A spin glass with unequal bonds on the square lattice, repeating every 24 sites

The infinite square lattice consists of the integer points (x, y), with metric R² = x² + y². Spins σ = ±1 have H = −Σ J σσ′, with bonds on the pairs at R² = 1. The couplings have periods (6,0) and (0,4). Counting x from 0 along each row, the rows y = 0 to 3 of a cell are abcdef, ghijkl, mnopqr, stuvwx. Two letters name a bond, which may cross into the next cell. Unless listed, J = 1.

Sample 1: J = −1 on ab, bt, dv, hi, ms, qr; J = −2 on cd, gm; J = 2 on bc, dj, ef, ek, ew, fl, gh, ij, ou, sx, tu, wx; J = −3 on ag, no; J = 3 on as, cu, hn, lr, mn, nt, qw, uv, vw.
Sample 2: J = −1 on bh, mr, vw, wx; J = −2 on bc, fx, no, ou, qw; J = 2 on gh, hi, io, lr, op, st, tu; J = −3 on cu; J = 3 on ag, ew, gm, hn, ij, kq, mn, pq, sx, uv.
Sample 3: J = −1 on as, fx, ij, lr, mn, op, ou, pq, uv; J = −2 on cu, ms; J = 2 on de, ew, fl, jk, sx; J = −3 on qw; J = 3 on ag, bc, bt, cd, dj, dv, io, kq, no, pv, qr, wx.
Sample 4: J = −1 on fx, io; J = −2 on st; J = 2 on af, bc, bh, cd, dj, dv, ij, jk, lr, wx; J = −3 on pq, sx, vw; J = 3 on ab, as, ci, fl, hi, kq, nt, rx.

Bound each sample's ground-state energy per cell, E₀, over all configurations of the infinite lattice.

Per cell, E = −S + 2W, where S is the sum of the strengths |J|, and W is that sum over the broken (positive) terms. A loop with a negative product of J is frustrated: it must break a bond. If such loops are weighted so that those through each term add to at most its strength, their total weight is at most W. Those tried here repeat no letter, and loops must close in the infinite lattice.

Sample 1 has S = 84. Its shortest candidates have 4 terms (aflg, bcih, bcut, cdji, dewv, ghnm, glrm, klrq, mnts, mrxs, nout, qrxw), and the best weights give W ≥ 9. Breaking af, ci, de, gm, ms, qr, tu in every cell would pay for these, but gives aglfxs no break. Allowing up to 6, 8 terms (36, 126 candidates) gives 10, 11.
The certificate puts weight 2 on ghnm; 1 on aflg, bcih, bcut, mnts, nout, qrxw, cdjkewvu, cdefxwvu, djpqkewv. So E₀ ≥ −84 + 2·11 = −62.
Setting σ = +1 only on a, h, m, n, s, t, and reversing all spins with each step of (6,0), breaks bh, cd, dv, gh, gl, ms, qr, tu, so W = 11 and E₀ = −62. The shortest loops proved 82% of W. A ground state can break terms with spare strength only at zero density, and here these are ab, ag, as, ef, fl, hn, ij, io, kl, lr, mr, no, nt, op, ou, pv, qw, sx, uv.

Sample 2 has S = 82. Its shortest candidates have 4 terms (abhg, afxs, cdvu, dewv, glrm, hion, mrxs, opvu), and the best weights give W ≥ 7. Breaking ab, af, dv, hi, mr, pv in every cell would pay for these, but gives aghbts no break. Allowing up to 6 terms (32 candidates) gives 8.
The certificate puts weight 2 on hion; 1 on abhg, afxs, cdvu, mrxs, opvu, opqwvu. So E₀ ≥ −82 + 2·8 = −66.
Setting σ = +1 only on b, w, and reversing all spins with each step of (0,4), breaks ab, as, dv, mr, no, ou, so W = 8 and E₀ = −66. The shortest loops proved 88% of W.

Sample 3 has S = 81. Its shortest candidates have 4 terms (abts, bcut, cdji, efxw, ghnm, glrm, jkqp, klrq, mrxs, nout, opvu, qrxw), and the best weights give W ≥ 9. Breaking ab, ci, ef, gm, jp, kl, ou, rx, tu in every cell would pay for these, but gives aghbts no break. Allowing up to 6, 8, 10 terms (40, 126, 450 candidates) gives 9, 9, 10.
The certificate puts weight 1 on abts, bcut, efxw, ghnm, jkqp, klrq, mrxs, bcdjih, bcdvpont, cdjkqwvuoi. So E₀ ≥ −81 + 2·10 = −61.
Setting σ = −1 only on m, q, r, u breaks as, fx, gm, ij, kq, op, rx, tu, so W = 10 and E₀ = −61. The shortest loops proved 90% of W. Strength is spare on af, ag, cu, de, dj, dv, ek, ew, fl, gl, io, ms, no, pv, qr, qw, sx, wx.

Sample 4 has S = 81. Its shortest candidates have 4 terms (abts, dewv, efxw, hion, ijpo, jkqp, mnts, mrxs), and the best weights give W ≥ 5. Breaking bt, ew, hn, jp, ms in every cell would pay for these, but gives abcuts no break. Allowing up to 6 terms (30 candidates) gives 6.
The certificate puts weight 1 on abts, efxw, hion, jkqp, mrxs, abcuts. So E₀ ≥ −81 + 2·6 = −69.
Setting σ = +1 only on o, p, s, u, v, and reversing all spins with each step of (0,4), breaks bt, ew, jp, ms, no, tu, so W = 6 and E₀ = −69. The shortest loops proved 83% of W.

All this took 0.3 s, with the cell's loops already listed.